XY chain of seven spins with a mode that reaches one spin

With Pauli matrices X, Y, Z, and no cut-off on the quanta, whose energy is the unit,
H = h + a†a + gV(a + a†), g = 1.5,
h = −0.25(X₁X₂ + Y₁Y₂ + X₂X₃ + Y₂Y₃ + X₃X₄ + Y₃Y₄ + X₄X₅ + Y₄Y₅ + X₅X₆ + Y₅Y₆ + X₆X₇ + Y₆Y₇),
V = Z₇.
Enclose the lowest energy E.

Bounds are rounded outwards (lower ones down, upper ones up). Gaps come from the printed numbers.

h has the lowest level −2.014. With |A|² = A†A, dropping |a + gV|² leaves h − 2.25V² ≥ −4.264, where
V² = 1.
The bound ignores the commutators
C = [h, V] = 0.5i(X₆Y₇ − Y₆X₇),
D = [V, C] = X₆X₇ + Y₆Y₇,
C†C = 0.5 − 0.5Z₆Z₇.

Eigenstates have ⟨[H, Va]⟩ = ⟨(C − V)a − gV²⟩ = 0. Adding cg times this and its adjoint turns the square into |a + g(1 − c)V − gcC|², and leaves h − g²[(1 + c²)V² − c(1 − c)D + c²C†C]. Its lowest level, a lower bound on E for any c, is at least −4.166 at c = 0.03, −4.115 at 0.05, −4.046 at 0.1, −4.084 at 0.15 and −4.217 at 0.2 (near the best of eleven values tried, 70 ms in all). For c = 0.1 the operator is
h − 2.2725V² + 0.2025D − 0.0225C†C = −2.28375 − 0.25(X₁X₂ + Y₁Y₂ + X₂X₃ + Y₂Y₃ + X₃X₄ + Y₃Y₄ + X₄X₅ + Y₄Y₅ + X₅X₆ + Y₅Y₆) − 0.0475(X₆X₇ + Y₆Y₇) + 0.01125Z₆Z₇.

The adiabatic bound works with the coordinate q = (a + a†)/2 instead. The zero-point energy of an oscillator of frequency κ gives a†a ≥ (1 − κ²)q² − (1 − κ)/2, and what is left can be minimized at each q. The lowest level of h + 3qV is concave in q, so it lies above its chords, and its slope is at most 3 in size. At q = 0, ±0.25, …, ±1.75 it is at least −2.014, −2.567, −3.286, −4.024, −4.767, −5.514, −6.261, −7.009. With κ = 0.1 the worst piece is −1.773 − 2.992q + 0.99q² − 0.45, at q ≈ 1.511, so E ≥ −4.484. A finer and wider grid gives −4.484 at κ = 0.1, and a coherent state at q = 1.5 gives E ≤ −4.010.

Ritz gives −2.901 with 1 quantum, −3.403 with 2, −3.859 with 4 and −4.0097 with 8. From below, E ≥ x if every 128×128 pivot Fₙ = h + n − x − (n + 1)g²VFₙ₊₁⁻¹V is positive, where a completed square shows Fₙ ≥ n/2 for large n. With that and Ritz at 26 quanta, E is in [−4.0123582, −4.0123581] (0.5 s). Relative to the shift from h's level (≈ 2.00) the gaps are 13% (square), 1.7% (commutator) and 24% (adiabatic).

uncertified means | h | D | C†C
lowest level at c = 0 | −2.01 | 1.63 | 0.83
at c = 0.1 | −1.88 | 0.60 | 0.56
Ritz state, with ⟨a†a⟩ ≈ 2.2 | −1.78 | 0.13 | 0.52

As g varies, with the lower bounds on the left:
g | square | commutator (c) | adiabatic (κ) | E | coherent state
0.375 | −2.155 | −2.128 (0.25) | −2.266 (0.7) | [−2.100, −2.099] | −2.037
0.75 | −2.577 | −2.479 (0.2) | −2.758 (0.35) | [−2.406, −2.405] | −2.359
1.125 | −3.280 | −3.105 (0.15) | −3.488 (0.2) | [−3.045, −3.044] | −3.035
1.5 | −4.264 | −4.046 (0.1) | −4.484 (0.1) | [−4.013, −4.012] | −4.010
2.25 | −7.077 | −6.830 (0.05) | −7.304 (0.05) | [−6.816, −6.815] | −6.813
3 | −11.014 | −10.761 (0.03) | −11.248 (0.05) | [−10.751, −10.750] | −10.750